Partition function of an Ising spin glass on a Möbius ladder of 6 rungs

Spins σ = ±1 on sites a to l have H = −ΣJσσ′ over 18 bonds.
J = 1: ag, al, bc, dj, ek, fl, gh, jk, kl
J = −1: ab, bh, cd, ci, de, ef, fg, hi, ij
Bound ln Z at kT = 1.

Bounds are rounded outwards (lower ones down, upper ones up), and the gaps between them come from the printed numbers.

As a trial state, keep only the tree ab, ag, al, bc, cd, ef, ek, gh, hi, ij, jk. Correlations multiply along it, with t = tanh(1) = 0.7616, so the other bonds' J⟨σσ⟩ are: bh via ag, t³; ci via bagh, −t⁵; de via cbaghijk, −t⁹; dj via cbaghi, t⁷; fg via ekjih, t⁶; fl via ekjihga, −t⁸; kl via jihga, t⁶. Gibbs–Bogoliubov adds (t³ − t⁵ + 2t⁶ + t⁷ − t⁸ − t⁹)/T to 12 ln 2 + 11 ln cosh(1), so ln Z ≥ 13.614. Retuning the tree's correlations gives 13.977, with bc moving most, to 0.38.

If a random tree contains each bond with probability ρ, then H is the mean of tree models with couplings J/ρ, and convexity bounds ln Z from above. With the two trees
ab, al, bh, cd, ci, de, dj, fl, gh, hi, jk
ag, bc, bh, dj, ef, ek, fg, gh, hi, ij, kl
equally likely, ln Z ≤ 12 ln 2 + 7 ln cosh(2) + 4 ln cosh(1) ≤ 19.328. Over all 8,112 spanning trees, ρ is the effective resistance: 15/26 on ag, bh, ci, dj, ek, fl; 49/78 on ab, al, bc, cd, de, ef, fg, gh, hi, ij, jk, kl. That gives 19.106.

Any n sites can hold Σρ ≤ n − 1, and within that limit the best ρ evens out |J|/ρ. The densest part is the whole graph, with Σ|J| = 18 for eleven tree bonds. So ln Z ≤ 12 ln 2 + 11 ln cosh(18/11) ≤ 19.103, whatever the signs.

Splitting Z by the relative signs of some spins merges them into one, which feels the sum of their fields. Each line bounds one branch's ln Z with its own best ρ, after any constant ΣJσσ′/T among the merged spins.
a = f: field −b − e + 2l; 11 ln 2 + ln cosh(2) + 8 ln cosh(13/8) + ln cosh(1) ≤ 17.1426
a = −f: field −b + e + 2g; 11 ln 2 + ln cosh(2) + 8 ln cosh(13/8) + ln cosh(1) ≤ 17.1426
a = f = k: field −b + j + 3l; 10 ln 2 + ln cosh(3) + 6 ln cosh(3/2) + 2 ln cosh(1) ≤ 15.242
a = f = −k: field −b − 2e − j + l; 10 ln 2 + ln cosh(2) + 6 ln cosh(5/3) + 2 ln cosh(1) ≤ 15.176
a = −f = k: field −b + 2e + 2g + j + l; 10 ln 2 + 2 ln cosh(2) + 6 ln cosh(11/6) + ln cosh(1) ≤ 17.008
a = −f = −k: field −b + 2g − j − l; 10 ln 2 + ln cosh(2) + 6 ln cosh(5/3) + 2 ln cosh(1) ≤ 15.176
a = f = k = d: field −b − c − e + 2j + 3l; 9 ln 2 + ln cosh(3) + ln cosh(2) + 4 ln cosh(7/4) + 2 ln cosh(1) ≤ 15.087
a = f = k = −d: field −b + c + e + 3l; 9 ln 2 + ln cosh(3) + 4 ln cosh(3/2) + 3 ln cosh(1) ≤ 13.271
a = f = −k = d: field −b − c − 3e + l; 9 ln 2 + ln cosh(3) + 4 ln cosh(3/2) + 3 ln cosh(1) ≤ 13.271
a = f = −k = −d: field −b + c − e − 2j + l; 9 ln 2 + ln cosh(2) + 4 ln cosh(7/4) + 3 ln cosh(1) ≤ 13.212
a = −f = k = d: field −b − c + e + 2g + 2j + l; 9 ln 2 + 6 ln cosh(2) + 2 ln cosh(1) ≤ 15.056
a = −f = k = −d: field −b + c + 3e + 2g + l; 9 ln 2 + ln cosh(3) + ln cosh(2) + 4 ln cosh(7/4) + 2 ln cosh(1) ≤ 15.087
a = −f = −k = d: field −b − c − e + 2g − l; 9 ln 2 + ln cosh(2) + 4 ln cosh(7/4) + 3 ln cosh(1) ≤ 13.212
a = −f = −k = −d: field −b + c + e + 2g − 2j − l; 9 ln 2 + 6 ln cosh(2) + 2 ln cosh(1) ≤ 15.056
The table sums Z over these branches and those of further splits, giving each its own retuned tree for the lower bound. The spins are picked greedily for the upper bound, in an untimed search. Gaps are relative to ln Z − 12 ln 2, which by enumeration is 6.433.
spins merged | ln Z ≥ | ln Z ≤ | gap | time
af | 14.280 | 17.836 | 55% | 0.09 s
afk | 14.467 | 17.408 | 46% | 0.2 s
afkd | 14.640 | 16.607 | 31% | 0.3 s
afkdi | 14.723 | 15.978 | 20% | 0.5 s
afkdib | 14.750 | 14.803 | 0.82% | 0.2 s
afkdibg | 14.750 | 14.751 | 0.016% | 0.1 s

Of six rings of 4 bonds, agfl, bcih, cdji, dekj and eflk are frustrated. Enumeration gives the levels −12 (×6), −10 (×44), −8 (×148), −6 (×316), … and ln Z = 14.751. Bethe's choice ρ = 1 gives 16.126, which the bounds already show to be too high. At other temperatures, without branching, ln Z is bounded as follows.
T | tree ≥ | exact | reweighted ≤
4 | 8.66 | 8.86 | 9.22
2 | 9.70 | 10.31 | 11.65
1/2 | 25.45 | 25.93 | 36.71
1/4 | 49.38 | 49.79 | 72.70